The first heavy-hole miniband of a Ge/SiGe superlattice with three layers in 3.5 nm

At zero in-plane momentum, a heavy hole's envelope u(z) has H = −(d/dz) p (d/dz) + V, with p = (38.1/m) meV nm² for a relative mass m. These model layers repeat without end:

layer | material | d (nm) | V (meV) | m
1 | Si0.3Ge0.7 | 0.5 | 210 | 0.22
2 | Ge | 2 | 0 | 0.2
3 | Si0.15Ge0.85 | 1 | 100 | 0.21

Enclose miniband 1 for all Bloch vectors, in meV.

All bounds are rounded outwards (lower ones down, upper ones up). Widths, gaps and percentages come from the printed bounds.

A free (Neumann) cut lets u jump, so it can only lower the levels. A hard (Dirichlet) one forces u = 0, and can only raise them. Neither leaves any dependence on the Bloch vector. Cutting all three interfaces leaves boxes with levels V + p(jπ/d)², from j = 0 if free and j = 1 if hard. Here p ≈ 173.18, 190.50, 181.43 and pπ²/d² ≈ 6836.9, 470.04, 1790.6. Rounded outwards, the free levels start 0, 100 and the hard ones 471, 1881.

Each level is certified by a count. A layer's solution with end values u and w gives ⟨H − E⟩ = a(u² + w²) − 2buw, where q = √(|E − V|/p), a = pq cot qd and b = pq/sin qd (hyperbolic if E < V). Adding these forms gives an exact Schur complement, a cyclic matrix in which neighbouring interfaces couple by −b (the last by +b if u is antiperiodic). So the levels below E number Σ ⌊qd/π⌋, over layers with E > V, plus that matrix's negative pivots (Wittrick–Williams).

By Floquet theory the bottom of miniband 1 is the first periodic level. At E = 52.4, with p and q unrounded in the later columns:

layer | E − V | q | qd | a | b
1 | −157.6 | 0.9540 | 0.477 | 372.24 | 333.57
2 | 52.4 | 0.5245 | 1.049 | 57.45 | 115.25
3 | −47.6 | 0.5122 | 0.512 | 197.02 | 173.73

From the interface before layer 1, the diagonal is 569.26, 429.69, 254.47 and the corner entry −173.73. These rounded entries have pivots 569, 234, 0.32, of the same signs as the exact ones, so the count is 0 + 0 = 0 and the bottom is above 52.4.

The top of miniband 1 is the first antiperiodic level. At E = 162.2:

layer | E − V | q | qd | a | b
1 | −47.8 | 0.5254 | 0.263 | 354.294 | 342.412
2 | 162.2 | 0.9227 | 1.845 | −49.535 | 182.628
3 | 62.2 | 0.5855 | 0.586 | 160.205 | 192.225

From the interface before layer 1, the diagonal is 514.499, 304.759, 110.670 and the corner entry 192.225. These rounded entries have pivots 514, 76.9, −0.066, of the same signs as the exact ones, so the count is 0 + 1 = 1 and the top is below 162.2.

Bisecting on the same count gives the levels for each choice of cut:

cut at | bottom ≥ | top ≤ | excess over the last row's width | time
every interface | 0 | 471 | 329% | –
middle of layer 1 only | 49.4 | 169.1 | 9.1% | 50 ms on average
middle of layer 2 only | 52 | 249 | 80% | –
middle of layer 3 only | 49 | 172 | 12% | –
no cut | 52.49 | 162.19 | – | 33 ms

The free cut in layer 1 loses about 3.1 at the bottom. Adding γu² just after it and subtracting γu² just before it changes nothing in the uncut crystal, but makes the bound 51.76 at γ = 16, 52.49 at γ = 31 and 49.04 at γ = 63 meV nm. These γ are chosen from the uncut crystal's edge state, as about half, once and twice its p(du/dz)/u ≈ 31.3 there.

With no cut, the bottom is also at most 52.50 and the top at least 162.18, so the width lies in [109.68, 109.70]. Miniband 2 starts in [250.77, 250.78], so the gap above lies in [88.58, 88.60].